The head of the 3 ← 0 band of ²⁷Al³⁴S

For the ²Σ⁺ state of ²⁷Al³⁴S, with electron spin ignored, let ρ = r/(2.045 Å) > 0 be the scaled bond length and z = 1 − 1/ρ. At rotational quantum number J, in cm⁻¹,

H_J = 0.2681(−d²/dρ² + J(J + 1)/ρ²) + V, V = 322800z² − 443000z³ − 641000z⁴ − 454000z⁵ + 16000000z⁶.

The constant B = 0.2681 belongs to the reduced mass 15.037 u. V was fitted to B3LYP/def2-TZVPP energies from 1.83 to 2.40 Å (rms error 2 cm⁻¹ about its unrounded minimum) and made to keep a single well outside that range; the rounded numbers define H_J.

Its eigenvalues are E(v, J), v = 0, 1, …. The R branch has lines R(J) = E(3, J + 1) − E(0, J). Find a J at which they stop rising and turn back, and prove it. All claims are about this model, not about experiment.

Bounds, including derived ones, are rounded outwards (lower ones down, upper ones up). Widths come from the rounded bounds, not all of which are printed.

An uncertified grid solution has rotational constants B₀ = 0.267225 and B₃ = 0.261838. With m = J + 1 the lines are then near 1721.74 + 0.529063m − 0.005387m², highest at J ≈ 48.1. The centrifugal term −4Dm³, with D = 0.2681²/322800 = 2.23×10⁻⁷, moves this to 47.52, and the grid's own lines peak at J = 47. A proof needs opposite signs for

R(47) − R(46) = E(3, 48) − E(3, 47) − E(0, 47) + E(0, 46),
R(48) − R(47) = E(3, 49) − E(3, 48) − E(0, 48) + E(0, 47).

Upper bounds alone decide neither. Sharp lower bounds up to v = 3 need a rough one on v = 4. Sturm's theorem gives V ≥ 231000(z − 0.0025)² − 5 on z < 1. This Kratzer potential has the exact levels 231000·0.9975²·(1 − g/n²) − 5, with g = 231000/0.2681 = 861618.799 and n = v + ½ + √(g + (J + ½)²). Hence E(4, 46) ≥ 2774.5 (n = 933.898219), E(4, 47) ≥ 2799.1 (n = 933.948788), E(4, 48) ≥ 2824.2 (n = 934.000430) and E(4, 49) ≥ 2849.8 (n = 934.053145).

At J = 48, the 4 functions ρ^(1073.3 + k) exp(−1063ρ), k = 0, 1, 2, 3, have Ritz values θ = 920.4134, 1497.6269, 2067.7072, 2630.8559, rounded up. The residuals (H − θᵢ)φᵢ of the Ritz vectors have the Gram matrix

G ≈ [15.09665, −86.07478, 6.789661, 11.39645; −86.07478, 504.0683, −156.2004, 37.35366; 6.789661, −156.2004, 1242.286, −327.5919; 11.39645, 37.35366, −327.5919, 2410.777].

The distances to 2824.2 are d = 1903.787, 1326.573, 756.4928, 193.3442. Lehmann's lower bounds are the eigenvalues of the matrix form of Temple's formula,

θᵢδᵢⱼ − Gᵢⱼ/√(dᵢdⱼ) ≈ [920.4054, 0.0542, −0.0057, −0.0188; 0.0542, 1497.2469, 0.1559, −0.0738; −0.0057, 0.1559, 2066.0650, 0.8566; −0.0188, −0.0738, 0.8566, 2618.3870],

namely E(0, 48) ≥ 920.4053, E(1, 48) ≥ 1497.2468, E(2, 48) ≥ 2066.0637 and E(3, 48) ≥ 2618.3883.

The table's first two rows take their upper bounds from ρ^1073.3 to ρ^1076.3, times exp(−1063ρ), and each later row adds one power at either end. Widths of enclosures are relative to 2B = 0.5362, the spacing of lines near the band's origin. Bounds that are not printed are kept to 7 decimals. Lehmann's times leave out optimizing the Kratzer potential and the exponents.

lower bounds | width of E(0, 48) | width of E(3, 48) | R(47) − R(46) | R(48) − R(47) | time
Kratzer | 9930% | 54700% | [−347, 347] | [−347, 347] | 300 ms
Lehmann, 4 functions | 1.5% | 2330% | [−13, 13] | [−13, 13] | 30 ms
Lehmann, 6 functions | 0.0092% | 2260% | [−13, 13] | [−13, 13] | 30 ms
Lehmann, 8 functions | 3.7×10⁻⁵% | 6.0% | [−0.025, 0.041] | [−0.036, 0.029] | 40 ms
Lehmann, 10 functions | 1.9×10⁻⁵% | 0.39% | [0.0057, 0.0099] | [−0.0056, −0.0013] | 40 ms
Lehmann, 12 functions | 1.9×10⁻⁵% | 0.0079% | [0.007797, 0.007883] | [−0.003455, −0.003368] | 60 ms
Lehmann, 14 functions | 1.9×10⁻⁵% | 7.5×10⁻⁵% | [0.0078398, 0.0078408] | [−0.0034116, −0.0034105] | 50 ms

Both signs are first decided with 10 functions. The last row gives

J | E(0, J) | E(3, J + 1) | R(J)
46 | [869.8263921, 869.8263922] | [2604.3991484, 2604.3991488] | [1734.5727562, 1734.5727567]
47 | [894.8523840, 894.8523841] | [2629.4329806, 2629.4329810] | [1734.5805965, 1734.5805970]
48 | [920.4067468, 920.4067469] | [2654.9839323, 2654.9839328] | [1734.5771854, 1734.5771860]

So the R branch of ²⁷Al³⁴S turns back at J = 47, about 12.8 cm⁻¹ above the band's origin. The rigid estimate 48.1 is 1 line too late, and the corrected one, 47.52, is 1 line too late.

Gaps and ratios use the printed bounds unless stated. Intermediate decimals and uncertified values are each rounded from full precision, but the formula for the lines and both estimates of J use the printed constants.